Casimir bounds for Ni₁₅ as a 15-site fragment of the honeycomb lattice

All 15 sites are Ni²⁺ (s = 1). H = Σ J Sᵢ·Sⱼ over 15 bonds (model values, cm⁻¹):
J = 4 on 1–2, 1–3, 3–5, 4–7, 5–6, 5–8, 6–9, 7–8, 7–10, 8–11, 9–12, 11–12, 11–13, 13–14, 14–15
Bound E₀, the lowest of its 1.4×10⁷ energies, by splitting H into solvable pieces.

Bounds are rounded outwards (lower ones down, upper ones up). Gaps, the slack and its shares come from the printed numbers.

If H is a sum of pieces, E₀ is at least the sum of their lowest eigenvalues. S(A) sums the spins on the sites A, so S(A)² = Σ s(s+1) + 2Σ Sᵢ·Sⱼ. Two such spins of sizes a and b, coupled to c (written a ⊗ b → c), have S(A)·S(B) = [c(c+1) − a(a+1) − b(b+1)]/2. Images are under the 4 symmetries generated by (4 10) and (1 14)(2 15)(3 13)(5 11)(6 12).

Minimizing each bond, E₀ ≥ −15×4×1×(1 + 1) = −120. That would need S₅·S(3,6,8) = −3×2 = −6, below its minimum −4.

A star is a site with some of its neighbours. A linear program shares the couplings among stars:
  4 S₅·S(3,6,8) ≥ −4×1×(3 + 1) = −16; likewise S₁₁·S(8,12,13)
  4 S₇·S(4,8,10) ≥ −4×1×(3 + 1) = −16
  4 S₁·S(2,3) ≥ −4×1×(2 + 1) = −12; likewise S₁₄·S(13,15)
  4 S₉·S(6,12) ≥ −4×1×(2 + 1) = −12
So E₀ ≥ −2×16 − 16 − 2×12 − 12 = −84.

Any state's mean energy bounds E₀ from above. A collinear state with 2, 3, 4, 6, 8, 10, 12, 13, 15 down satisfies every bond and gives −15×4 = −60. In a coupled state Sᵢ acts as gᵢS(A) (projection theorem), with g = 1 at first. Joining A to B adds the energy K times the product S(A)·S(B), where K = Σ J gᵢgⱼ over the bonds between them:
  Align S(2,3) to 2: g = 1/2.
  Align S(4,8,10) to 3: g = 1/3.
  Align S(6,12) to 2: g = 1/2.
  Align S(13,15) to 2: g = 1/2.
  S(13,15) with S₁₄, 2 ⊗ 1 → 1: product (2 − 6 − 2)/2 = −3, K = 2×4×(1/2) = 4, energy −12; g scales by (6 − 3)/2 = 3/2 and −1/2.
  S₁ with S(2,3), 1 ⊗ 2 → 1: product (2 − 2 − 6)/2 = −3, K = 2×4×(1/2) = 4, energy −12; g scales by (2 − 3)/2 = −1/2 and 3/2.
  S(4,8,10) with S₇, 3 ⊗ 1 → 2: product (6 − 12 − 2)/2 = −4, K = 3×4×(1/3) = 4, energy −16; g scales by (12 − 4)/6 = 4/3 and −1/3.
  S(4,7,8,10) with S(13,14,15), 2 ⊗ 1 → 3: product (12 − 6 − 2)/2 = 2, K = 0, energy 0; g scales by (6 + 2)/12 = 2/3 and 1/3.
  S(6,12) with S₉, 2 ⊗ 1 → 1: product (2 − 6 − 2)/2 = −3, K = 2×4×(1/2) = 4, energy −12; g scales by (6 − 3)/2 = 3/2 and −1/2.
  S(4,7,8,10,13,14,15) with S(6,9,12), 3 ⊗ 1 → 4: product (20 − 12 − 2)/2 = 3, K = 0, energy 0; g scales by (12 + 3)/20 = 3/4 and 1/4.
  S(4,6…10,12,13,14,15) with S₁₁, 4 ⊗ 1 → 3: product (12 − 20 − 2)/2 = −5, K = 4×(2/9) + 2×4×(3/16) = 43/18, energy −215/18; g scales by (20 − 5)/12 = 5/4 and −1/4.
  S(1,2,3) with S(4,6…15), 1 ⊗ 3 → 4: product (20 − 2 − 12)/2 = 3, K = 0, energy 0; g scales by (2 + 3)/20 = 1/4 and 3/4.
  S(1,2,3,4,6…15) with S₅, 4 ⊗ 1 → 3: product (12 − 20 − 2)/2 = −5, K = 4×(3/16) + 4×(45/256) + 4×(5/24) = 439/192, energy −2195/192.
So E₀ ≤ −3×12 − 16 − 215/18 − 2195/192 < −75.376, with S = 3.

method | certified E₀ | relative gap to −80.136
15 bonds | ≥ −120.000 | 50%
+ 23 stars | ≥ −84.000 | 4.8%
+ mixtures of S(A)², S(B)², S(A)·S(B) on pairs, ≤ 6 connected sites, stars or bicliques (0.7 s) | ≥ −84.000 | 4.8%
SDP, ⟨O†O⟩ ≥ 0 for O linear in the spins (52 moments, <0.1 s) | ≥ −120.001 | 50%
SDP, O quadratic (2301 moments, 7 s) | ≥ −80.916 | 0.97%
collinear | ≤ −60.000 | 25%
coupled | ≤ −75.376 | 5.9%
matrix-product state (80 multiplets kept, S = 3, 2 s) | ≤ −80.136 | 0

Uncertified ⟨Sᵢ·Sⱼ⟩, averaged over images, in the matrix-product state (coupled state in brackets): −1.609 (−1.500) on 1–2, −1.317 (−1.500) on 1–3, −1.273 (−0.938) on 3–5, −1.394 (−1.333) on 4–7, −1.267 (−0.908) on 5–6, −1.184 (−1.076) on 5–8, −1.428 (−1.500) on 6–9, −1.091 (−1.333) on 7–8. The last split's slack, −80.136 + 84 = 3.864, divides among its pieces by how far their means in that state (from unrounded correlations) exceed their minima:
piece | mean | minimum | share with images
4 S₅·S(3,6,8) | −14.896 | −16 | 57%
4 S₁·S(2,3) | −11.704 | −12 | 15%
4 S₉·S(6,12) | −11.42 | −12 | 15%
4 S₇·S(4,8,10) | −15.51 | −16 | 13%